The dipole moment μ_z of NH₂CHCHCHNH from density matrices under an energy cap

C₃H₆N₂ is the planar all-trans zigzag NH₂–CH–CH–CH–NH, numbered 1 to 5 in that order. Its chain bonds lie in the yz plane at ±30° to +y, with the even atoms towards +z, and all its angles are 120°, with the zigzag continued by the H on N5. It has N1–C2 = 1.37, C2–C3 = 1.36, C3–C4 = 1.45, C4–N5 = 1.28, N–H = 1.01 and C–H = 1.09 Å. Ĥ is the Coulomb Hamiltonian of 6 π electrons (32 more are frozen) in 5 orbitals: π₁² π₂² π₃² of Hartree–Fock (RHF) in cc-pVDZ, and the 2 virtual π combinations closest to the STO-3G space. Its rounded integrals define a finite-basis problem, not the continuum one. Energies are in mEh, with totals counted from E(RHF) = −225.969 Eh. The Fock levels are π₁ −514 (51% on N1), π₂ −437, π₃ −289 (39% on C3), π₄ 228 (36% on C2) and π₅ 394 (32% each on C3 and C4). Percentages are uncertified weights of orbitals on atoms and, below, of vectors in excitations i → a of the RHF determinant (only the largest are listed).

ψ is the lowest of 50 ¹A′ states (in Cs), and A is the dipole moment μ_z, Σqz over all charges q, about the centre of nuclear charge (in D). Operators are projected on these states. Enclose ⟨A⟩ in ψ by semidefinite programs over the 190 elements of the one- and two-electron density matrices, given the electron number N, the spin S and an upper bound U on the energy. Bounds are rounded outwards. Widths are taken from the printed bounds; other table entries, intermediate steps and diagnostics use unrounded values.

The one-electron matrix of A has the rounded eigenvalues −2.07, −1.83, 0.95, 1.4, 1.56, and the frozen electrons add −0.39. Filling the unrounded ones from either end with 3 pairs gives A₋ = −6.3 ≤ A ≤ A₊ = 7.5. Shell by shell, RHF gives −0.3874 (frozen electrons) + 2×0.4257 (π₁) + 2×0.0170 (π₂) + 2×0.6743 (π₃) ≈ 1.847. Every state has ⟨O†O⟩ ≥ 0 for O ~ aa (D), a†a† (Q) and a†a (G), and ⟨O†O + OO†⟩ ≥ 0 for aaa (T1) and a†aa (T2). For O ~ a†a that keep its spin and spatial symmetry, the eigenstate ψ also obeys 10 Brillouin equations ⟨[Ĥ, O]⟩ = 0 (B) and, being the lowest, stability, ⟨[O†, [Ĥ, O]]⟩ ≥ 0 (St). So ⟨A⟩ lies between the extremes of A over all density matrices that pass these tests and have ⟨Ĥ⟩ ≤ U; no gap is needed. With U = −48.96, from full CI, verified dual solutions give these intervals, whose widths are in units of 0.267, the distance from RHF's 1.847 to the uncertified true 1.580:
conditions | largest block | seconds | energy ≥ | ⟨A⟩ | width
D and occupations ≤ 2 | 15 | 0.21 | −1456 | [−6.0, 7.5] | 51
DQ | 15 | 0.29 | −67 | [0.5, 2.6] | 7.9
DQG | 25 | 0.56 | −50.9 | [1.24, 1.90] | 2.5
DQG + B | 25 | 0.54 | −50.9 | [1.49, 1.65] | 0.60
DQG + T1 + T2 | 125 | 5.1 | −48.970 | [1.557, 1.603] | 0.17
DQG + T1 + T2 + B | 125 | 5.3 | −48.970 | [1.5751, 1.5850] | 0.037

B removes 76% of the DQG width. It cannot raise the energy bound, since the relaxed set is closed under orbital rotations. T1 and T2 take the distance from that bound to U from 1.94 to 0.01, for which a square-root law predicts a width of 0.66×√(0.01/1.94) ≈ 0.047; it is 0.046. Keeping occupations between 0 and 2, DQG + B gives [1.46, 1.65] without D, [1.27, 1.68] without Q and [1.21, 1.72] without G.

On states of this N and S, with the squares O†O sorted by O's spin, the DQG certificates read, with rounded multipliers, A − 1.24 ⪰ 0.0844(U − Ĥ) + squares, whose mean in ψ includes 40% from singlet Q, 20% from singlet D and 20% from singlet G; and 1.90 − A ⪰ 0.0851(U − Ĥ) + squares, whose mean in ψ includes 37% from singlet Q, 22% from triplet G and 20% from singlet G. DQG's extreme one-electron density matrices (uncertified) differ most in:
element | of A | at the minimum | in ψ | at the maximum
π₁–π₅ | 1.26 | −0.045 | −0.006 | 0.026
π₂–π₄ | 0.98 | −0.059 | −0.016 | 0.010
π₂–π₅ | 1.07 | −0.043 | −0.016 | 0.015
π₃–π₄ | 0.83 | −0.071 | −0.056 | −0.017
The minimum has |⟨[Ĥ, O]⟩| = 57 for the rotation of π₁ into π₅, and a violated doublet T2 condition, led by a†(π₃) a(π₂) a(π₄). The maximum has |⟨[Ĥ, O]⟩| = 57 for the rotation of π₁ into π₅, and a violated doublet T2 condition, led by a†(π₃) a(π₂) a(π₄).

Looser caps give these intervals, beside the extremes over genuine states under the same cap:
cap U | all ¹A′ states (uncertified) | DQG | DQG + B | DQG + B + St
none | – | [−6.3, 7.5] | [−4.7, 3.6] | [−2.3, 2.6]
0 (RHF) | [−0.1, 3.2] | [−0.1, 3.3] | [1.07, 1.88] | [1.07, 1.88]
−47.4 (CISD) | [1.29, 1.87] | [1.13, 2.02] | [1.46, 1.67] | [1.46, 1.67]
−48.96 (full CI) | [1.559, 1.602] | [1.24, 1.90] | [1.49, 1.65] | [1.49, 1.65]

Under the RHF and CISD caps, DQG + B gives a narrower interval than perfect knowledge of which density matrices belong to states would. With no cap, B and St leave 36% of DQG's interval, and B alone 60%. The RHF value, 1.84672, is first excluded by DQG + B, and DQG + T1 + T2 + B proves that correlation in this space lowers ⟨A⟩ by 0.2617 to 0.2717 D. ⟨A⟩ is positive, as DQ is the first to prove.